Testing whether energies add for a linear rotor in an axial field

(a) A linear rotor has H = L² + V with V = −16 cos²θ + cos⁴θ, in units of its rotational constant. E₀ is its lowest energy. The ground state has no node, so work among functions of θ alone. Here ∇²ψ = ψ″ + ψ′ cot θ, with weight sin θ. With c = cos θ ∈ [−1, 1], V = c⁴ − 16c². Let e₁ and e₂ be the corresponding energies with V replaced by V₁ = c⁴ and by V₂ = −16c². Prove or refute the claim E₀ ≥ e₁ + e₂.
(b) As in (a), with V = −16 cos²θ + 10 cos⁴θ (which becomes 10c⁴ − 16c²), V₁ = −16c² and V₂ = 10c⁴.

Bounds are rounded outwards (lower ones down, upper ones up). Percentages and bounds on e₁ + e₂ come from the rounded numbers as printed.

(a) Adding the two Hamiltonians counts the kinetic energy twice, so the claim is not automatic. For real W(θ), integrating ‖ψ′ + Wψ‖² by parts gives H = A†A + U, with A = d/dθ + W and U = V + div W − W², where div W = W′ + W cot θ. As A†A ≥ 0, H ≥ inf U, and a number lies under U if the difference can be written with no negative term.

For V₁. Take ψ = 1 − c²/6, so that ψ′ = (c/3) sin θ. Averaging over the normalized measure, ⟨cⁿ⁺²⟩/⟨cⁿ⟩ = (n + 1)/(n + 3) and odd moments vanish, so ⟨c²⟩ = 1/3, ⟨c⁴⟩ = 1/5, ⟨c⁶⟩ = 1/7 and ⟨c⁸⟩ = 1/9. Then
  norm = ⟨c⁴/36 − c²/3 + 1⟩ = 1/180 − 1/9 + 1 = 161/180
  kinetic = ⟨−c⁴/9 + c²/9⟩ = −1/45 + 1/27 = 2/135
  potential = ⟨c⁸/36 − c⁶/3 + c⁴⟩ = 1/324 − 1/21 + 1/5 = 1763/11340
and e₁ ≤ (2/135 + 1763/11340)/(161/180) = 1931/10143 < 0.191.

For V₂. Take ψ = 1 + 3c² + 7c⁴, so that ψ′ = (−28c³ − 6c) sin θ. Averaging over the normalized measure, ⟨cⁿ⁺²⟩/⟨cⁿ⟩ = (n + 1)/(n + 3) and odd moments vanish, so ⟨c²⟩ = 1/3, ⟨c⁴⟩ = 1/5, ⟨c⁶⟩ = 1/7, ⟨c⁸⟩ = 1/9 and ⟨c¹⁰⟩ = 1/11. Then
  norm = ⟨49c⁸ + 42c⁶ + 23c⁴ + 6c² + 1⟩ = 49/9 + 6 + 23/5 + 2 + 1 = 857/45
  kinetic = ⟨−784c⁸ + 448c⁶ + 300c⁴ + 36c²⟩ = −784/9 + 64 + 60 + 12 = 440/9
  potential = ⟨−784c¹⁰ − 672c⁸ − 368c⁶ − 96c⁴ − 16c²⟩ = −784/11 − 224/3 − 368/7 − 96/5 − 16/3 = −85872/385
and e₂ ≤ (440/9 − 85872/385)/(857/45) < −9.144.

For V. With W = (bc³ + ac) sin θ, U = b²c⁸ + (2ab − b²)c⁶ + (a² − 2ab + 5b + 1)c⁴ + (−a² + 3a − 3b − 16)c² − a, and inf U is largest near a = 4.74 and b = −1.65. For W = (37c/8 − 3c³/2) sin θ,
  div W = −15c⁴/2 + 147c²/8 − 37/8 and W² = −9c⁸/4 + 129c⁶/8 − 2257c⁴/64 + 1369c²/64
  U = 9c⁸/4 − 129c⁶/8 + 1841c⁴/64 − 1217c²/64 − 37/8
  U + 71/8 = (c² − 7/12)²(1 − c²)(45/4 − 9c²/4) + (c² − 83/128)² + 23/16384 ≥ 0
so E₀ ≥ −71/8 = −8.875.

So e₁ + e₂ ≤ −8.953 < −8.875 ≤ E₀, and the claim is true here. Numerically (uncertified) e₁ ≈ 0.1893, e₂ ≈ −9.1508 and E₀ ≈ −8.5656, so the sum is off by 6.2% of the zero-point energy (6.43).

(b) For V₁. Take ψ = 1 + 14c², so that ψ′ = −28c sin θ. Averaging over the normalized measure, ⟨cⁿ⁺²⟩/⟨cⁿ⟩ = (n + 1)/(n + 3) and odd moments vanish, so ⟨c²⟩ = 1/3, ⟨c⁴⟩ = 1/5 and ⟨c⁶⟩ = 1/7. Then
  norm = ⟨196c⁴ + 28c² + 1⟩ = 196/5 + 28/3 + 1 = 743/15
  kinetic = ⟨−784c⁴ + 784c²⟩ = −784/5 + 784/3 = 1568/15
  potential = ⟨−3136c⁶ − 448c⁴ − 16c²⟩ = −448 − 448/5 − 16/3 = −8144/15
and e₁ ≤ (1568/15 − 8144/15)/(743/15) = −6576/743 < −8.85.

For V₂. Take ψ = 1 − 2c²/3, so that ψ′ = (4c/3) sin θ. Averaging over the normalized measure, ⟨cⁿ⁺²⟩/⟨cⁿ⟩ = (n + 1)/(n + 3) and odd moments vanish, so ⟨c²⟩ = 1/3, ⟨c⁴⟩ = 1/5, ⟨c⁶⟩ = 1/7 and ⟨c⁸⟩ = 1/9. Then
  norm = ⟨4c⁴/9 − 4c²/3 + 1⟩ = 4/45 − 4/9 + 1 = 29/45
  kinetic = ⟨−16c⁴/9 + 16c²/9⟩ = −16/45 + 16/27 = 32/135
  potential = ⟨40c⁸/9 − 40c⁶/3 + 10c⁴⟩ = 40/81 − 40/21 + 2 = 334/567
and e₂ ≤ (32/135 + 334/567)/(29/45) = 2342/1827 < 1.29.

For V. With W = ac sin θ, U = (a² + 10)c⁴ + (−a² + 3a − 16)c² − a, and inf U is largest near a = 1.44. For W = c sin θ,
  div W = 3c² − 1 and W² = c² − c⁴
  U = 11c⁴ − 14c² − 1
  U + 11/2 = 11c⁴ − 14c² + 9/2 = 11(c² − 7/11)² + 1/22 ≥ 0
so E₀ ≥ −11/2 = −5.5.

So e₁ + e₂ ≤ −7.56 < −5.50 ≤ E₀, and the claim is true here. Numerically (uncertified) e₁ ≈ −9.151, e₂ ≈ 1.274 and E₀ ≈ −4.148, so the sum is off by 166% of the zero-point energy (2.25).